Ground state of 16 particles with the Riesz repulsion 1/r² on a ring torus

16 identical classical particles lie on the torus (ρ − 1.5)² + z² = 1 (ρ is the distance from the z axis). Each of the 120 pairs adds v = 1/r², with r the straight-line distance. Enclose the lowest energy E₀ over all configurations.

Bounds are rounded outwards (lower ones down, upper ones up) after allowing for numerical error, which can move even a round value. Gaps come from the printed bounds.

The tangent in r² at r = 3.65 gives v ≥ 0.15012 − 0.0056342r² (rounded outwards). All points lie in a ball of squared radius 6.25, so Σ_pairs r² ≤ 1600, and E₀ ≥ 8.99. A regular 16-gon at ρ = 2.5 has the distances 0.975, 1.913, 2.778, 3.536, 4.157, 4.619, 4.904, 5. Unrounded, they give v = 1.0510, 0.27314, 0.12959, 0.080000, 0.057859, 0.046863, 0.041583, 0.040000, so E₀ ≤ 27.21.

The best of 600 numerical descents (point group C2h), with its particles grouped by place on the meridian, and with distances and energies from the unrounded positions:
particles | ρ | z | azimuths φ (°) | nearest r | Σv within
3 | 1.62 to 1.81 | 0.95 to 0.99 | 0 121 239 | 1.63 to 1.64 | 0.3286
3 | 2.16 to 2.3 | 0.6 to 0.75 | 74 180 286 | 1.68 to 1.7 | 0.2082
2 | 2.474 | 0.226 | 33 327 | 1.627 | 0.1348
2 | 2.474 | −0.226 | 147 213 | 1.627 | 0.1348
3 | 2.16 to 2.3 | −0.75 to −0.6 | 0 106 254 | 1.68 to 1.7 | 0.2082
3 | 1.62 to 1.81 | −0.99 to −0.95 | 59 180 301 | 1.63 to 1.64 | 0.3286
Pairs between rows add 16.8247. The total, verified and rounded up, gives E₀ ≤ 18.168.

Let K(x, x′) = Σ_m K_m(s, s′) cos m(φ − φ′), s being the place on the meridian. If each K_m is a positive semidefinite form in a few functions of s, then Σ_ij K, with i = j included, is a sum of squares. Subtracting it and sharing the one-body terms among the pairs gives E₀ ≥ 120 min [v − 2K(x, x′) + W(x) + W(x′)] with W = −K(x, x)/15. With functions adapted to the trial configuration above, a semidefinite program picks K at sampled positions, and the minimum is then bounded rigorously on small cells that cover all positions. Its dual, the relaxed optimum, is a pair distribution that no configuration need have. The table gives its (uncertified) particle count and mean z in zones cut midway between the rows above, omitting zones with under 0.01 and merging neighbours whose means nearly coincide. Gaps are relative to 16a|v′(a)| = 11.9, with a = 1.64 the median nearest distance.
functions for m = 0, 1, … | relaxed optimum | lower bound | gap | seconds
4 2 1 | 0.04 at 0.86, 0.04 at 0.54, 15.86 at ≈0, 0.03 at −0.6, 0.03 at −0.83 | 12.61 | 47% | 5.9
5 3 2 1 1 | 6.58 at 0.78, 2.59 at 0.07, 6.08 at −0.76, 0.75 at −0.94 | 16.65 | 13% | 5.3
6 5 4 3 2 2 1 | 2.91 at 0.93, 3.18 at 0.66, 1.9 at 0.29, 2.01 at −0.28, 3.08 at −0.68, 2.92 at −0.93 | 17.931 | 2.0% | 5.7
10 7 7 5 4 4 3 2 1 1 | 4.47 at 0.93, 0.77 at 0.64, 5.77 at −0.02, 0.49 at −0.75, 4.5 at −0.93 | 18.094 | 0.62% | 8.7
12 11 11 9 7 6 5 5 4 3 2 2 1 | 3.89 at 0.93, 1.52 at 0.75, 5.2 at ≈0, 1.37 at −0.74, 4.02 at −0.93 | 18.108 | 0.50% | 16

Of the best kernel's gap of 0.060 (with shares from unrounded values), 44% is the trial's Σ_ij K, led by m = 1 (16%), m = 4 (14%), m = 7 (7%) and m = 0 (3%). Passing from sampled positions to whole cells loses 13%, and the rest is pairs above the minimum.

In all, 18.108 ≤ E₀ ≤ 18.168, a gap of 0.50% against the tangent's 77%.